Rotating before bounding: the Majorana–Hubbard model on a tree of six sites

The γᵢ are Hermitian, with γᵢγⱼ + γⱼγᵢ = 2δᵢⱼ, and act on 8 states, of both fermion parities. A string is a Hermitian product such as iγ₁γ₂, and squares to 1. Enclose the lowest eigenvalue E₀ of
  (a) H = iγ₁γ₂ + iγ₂γ₃ + iγ₂γ₄ + iγ₄γ₅ + iγ₄γ₆ + γ₂γ₃γ₄γ₆
  (b) H = 3iγ₁γ₂ + 3iγ₂γ₃ + 3iγ₂γ₄ + 3iγ₄γ₅ + 3iγ₄γ₆ + γ₁γ₂γ₄γ₅ + γ₁γ₂γ₄γ₆ + γ₂γ₃γ₄γ₅ + γ₂γ₃γ₄γ₆

Bounds, including intermediate ones, are rounded outwards (lower ones down, upper ones up). Percentages come from the rounded numbers as printed.

(a) A sum Σ aP of mutually anticommuting strings squares to Σ a², so it is at least −√(Σ a²). Splitting the terms into such groups,
  iγ₁γ₂ + iγ₂γ₃ ≥ −√(1 + 1) = −√2
  iγ₂γ₄ + iγ₄γ₅ + iγ₄γ₆ ≥ −√(1 + 1 + 1) = −√3
  γ₂γ₃γ₄γ₆ ≥ −1
and E₀ ≥ −1 − √2 − √3 ≥ −4.1463.

A unitary U = exp(iθG/2) keeps the spectrum but changes this bound, so G and θ can be chosen to improve it. A string P that anticommutes with G becomes U†PU = cP + i·sPG, where c = cos θ and s = sin θ. G = γ₁γ₃γ₄γ₆ with c = 0.96, s = −0.28 sends
  iγ₁γ₂ → (24i/25)γ₁γ₂ − 0.28γ₂γ₃γ₄γ₆, iγ₂γ₃ → (24i/25)γ₂γ₃ + 0.28γ₁γ₂γ₄γ₆, iγ₂γ₄ → (24i/25)γ₂γ₄ − 0.28γ₁γ₂γ₃γ₆, iγ₄γ₅ → (24i/25)γ₄γ₅ − 0.28γ₁γ₃γ₅γ₆, γ₂γ₃γ₄γ₆ → 0.96γ₂γ₃γ₄γ₆ + (7i/25)γ₁γ₂
and gives H′ = (31i/25)γ₁γ₂ + 0.68γ₂γ₃γ₄γ₆ + (24i/25)γ₂γ₃ + 0.28γ₁γ₂γ₄γ₆ + (24i/25)γ₂γ₄ − 0.28γ₁γ₂γ₃γ₆ + (24i/25)γ₄γ₅ − 0.28γ₁γ₃γ₅γ₆ + iγ₄γ₆.

Grouping again,
  (31i/25)γ₁γ₂ + (24i/25)γ₂γ₃ + (24i/25)γ₂γ₄ ≥ −1.839
  (24i/25)γ₄γ₅ + iγ₄γ₆ − 0.28γ₁γ₃γ₅γ₆ ≥ −1.415
  −0.28γ₁γ₂γ₃γ₆ + 0.28γ₁γ₂γ₄γ₆ + 0.68γ₂γ₃γ₄γ₆ ≥ −0.787
so E₀ ≥ −4.041.

For an upper bound, use the original H and start from the uniform mixture with iγ₂γ₃ = iγ₄γ₆ = −1. Apply U in turn for
  G = iγ₃γ₄, c₁ = 15/17, s₁ = 8/17
  G = iγ₁γ₃, c₂ = 15/17, s₂ = 8/17
  G = iγ₅γ₆, c₃ = 15/17, s₃ = −8/17
Only products of the fixed strings have nonzero means in the starting state, so ⟨iγ₁γ₂⟩ = −c₁s₂ = −120/289, ⟨iγ₂γ₃⟩ = −c₁c₂ = −225/289, ⟨iγ₂γ₄⟩ = −s₁ = −8/17, ⟨iγ₄γ₅⟩ = c₁s₃ = −120/289, ⟨iγ₄γ₆⟩ = −c₁c₃ = −225/289, ⟨γ₂γ₃γ₄γ₆⟩ = −c₂c₃ = −225/289. This gives ⟨H⟩ = −120/289 − 225/289 − 8/17 − 120/289 − 225/289 − 225/289 = −1051/289 ≤ −3.6366.

Hence −4.041 ≤ E₀ ≤ −3.6366, a gap of 11% of the trial energy's depth below the spectrum's mean (at 0). Numerically (uncertified) E₀ ≈ −3.7588, so the lower bound has 70% of the slack.

(b) Grouping the terms,
  3iγ₁γ₂ + 3iγ₂γ₃ ≥ −√(9 + 9) = −3√2
  3iγ₂γ₄ + 3iγ₄γ₅ + 3iγ₄γ₆ ≥ −√(9 + 9 + 9) = −3√3
  γ₁γ₂γ₄γ₅ + γ₂γ₃γ₄γ₅ ≥ −√(1 + 1) = −√2
  γ₁γ₂γ₄γ₆ + γ₂γ₃γ₄γ₆ ≥ −√(1 + 1) = −√2
and E₀ ≥ −5√2 − 3√3 ≥ −12.2673.

G = iγ₁γ₃ with c = 0.6, s = −0.8 sends
  3iγ₁γ₂ → (9i/5)γ₁γ₂ − (12i/5)γ₂γ₃, 3iγ₂γ₃ → (9i/5)γ₂γ₃ + (12i/5)γ₁γ₂, γ₁γ₂γ₄γ₅ → 0.6γ₁γ₂γ₄γ₅ − 0.8γ₂γ₃γ₄γ₅, γ₁γ₂γ₄γ₆ → 0.6γ₁γ₂γ₄γ₆ − 0.8γ₂γ₃γ₄γ₆, γ₂γ₃γ₄γ₅ → 0.6γ₂γ₃γ₄γ₅ + 0.8γ₁γ₂γ₄γ₅, γ₂γ₃γ₄γ₆ → 0.6γ₂γ₃γ₄γ₆ + 0.8γ₁γ₂γ₄γ₆
and gives H′ = (21i/5)γ₁γ₂ − (3i/5)γ₂γ₃ + 3iγ₂γ₄ + 3iγ₄γ₅ + 3iγ₄γ₆ + 1.4γ₁γ₂γ₄γ₅ − 0.2γ₂γ₃γ₄γ₅ + 1.4γ₁γ₂γ₄γ₆ − 0.2γ₂γ₃γ₄γ₆.
G = iγ₁γ₄ with c = 0.6, s = −0.8 sends
  (21i/5)γ₁γ₂ → (63i/25)γ₁γ₂ − (84i/25)γ₂γ₄, 3iγ₂γ₄ → (9i/5)γ₂γ₄ + (12i/5)γ₁γ₂, 3iγ₄γ₅ → (9i/5)γ₄γ₅ − (12i/5)γ₁γ₅, 3iγ₄γ₆ → (9i/5)γ₄γ₆ − (12i/5)γ₁γ₆, −0.2γ₂γ₃γ₄γ₅ → −0.12γ₂γ₃γ₄γ₅ + 0.16γ₁γ₂γ₃γ₅, −0.2γ₂γ₃γ₄γ₆ → −0.12γ₂γ₃γ₄γ₆ + 0.16γ₁γ₂γ₃γ₆
and gives H″ = (123i/25)γ₁γ₂ − (39i/25)γ₂γ₄ − (3i/5)γ₂γ₃ + (9i/5)γ₄γ₅ − (12i/5)γ₁γ₅ + (9i/5)γ₄γ₆ − (12i/5)γ₁γ₆ + 1.4γ₁γ₂γ₄γ₅ − 0.12γ₂γ₃γ₄γ₅ + 0.16γ₁γ₂γ₃γ₅ + 1.4γ₁γ₂γ₄γ₆ − 0.12γ₂γ₃γ₄γ₆ + 0.16γ₁γ₂γ₃γ₆.

Grouping again,
  (123i/25)γ₁γ₂ − (12i/5)γ₁γ₅ − (12i/5)γ₁γ₆ ≥ −5.978
  −(3i/5)γ₂γ₃ + 1.4γ₁γ₂γ₄γ₅ + 1.4γ₁γ₂γ₄γ₆ ≥ −2.069
  −(39i/25)γ₂γ₄ + (9i/5)γ₄γ₅ + (9i/5)γ₄γ₆ ≥ −2.986
  0.16γ₁γ₂γ₃γ₅ + 0.16γ₁γ₂γ₃γ₆ ≥ −0.227
  −0.12γ₂γ₃γ₄γ₅ − 0.12γ₂γ₃γ₄γ₆ ≥ −0.17
so E₀ ≥ −11.43.

For an upper bound, use the original H and start from the state with iγ₂γ₄ = iγ₁γ₆ = −1, iγ₃γ₅ = 1. Apply U in turn for
  G = iγ₂γ₅, c₁ = 3/5, s₁ = −4/5
  G = iγ₂γ₆, c₂ = 21/29, s₂ = −20/29
  G = iγ₅γ₆, c₃ = 24/25, s₃ = 7/25
Then ⟨iγ₁γ₂⟩ = s₂ = −20/29, ⟨iγ₂γ₃⟩ = s₁c₂ = −84/145, ⟨iγ₂γ₄⟩ = −c₁c₂ = −63/145, ⟨iγ₄γ₅⟩ = s₁c₃ − c₁s₂s₃ = −2364/3625, ⟨iγ₄γ₆⟩ = c₁s₂c₃ + s₁s₃ = −2252/3625, ⟨γ₁γ₂γ₄γ₅⟩ = −s₁s₂c₃ + c₁s₃ = −1311/3625, ⟨γ₁γ₂γ₄γ₆⟩ = −c₁c₃ − s₁s₂s₃ = −2648/3625, ⟨γ₂γ₃γ₄γ₅⟩ = −c₂c₃ = −504/725, ⟨γ₂γ₃γ₄γ₆⟩ = −c₂s₃ = −147/725. This gives ⟨H⟩ = 3·(−20/29) + 3·(−84/145) + 3·(−63/145) + 3·(−2364/3625) + 3·(−2252/3625) − 1311/3625 − 2648/3625 − 504/725 − 147/725 ≤ −10.9205.

Hence −11.43 ≤ E₀ ≤ −10.9205, a gap of 4.7% of the trial energy's depth below the spectrum's mean (at 0). Numerically E₀ ≈ −11.0000, so the lower bound has 84% of the slack.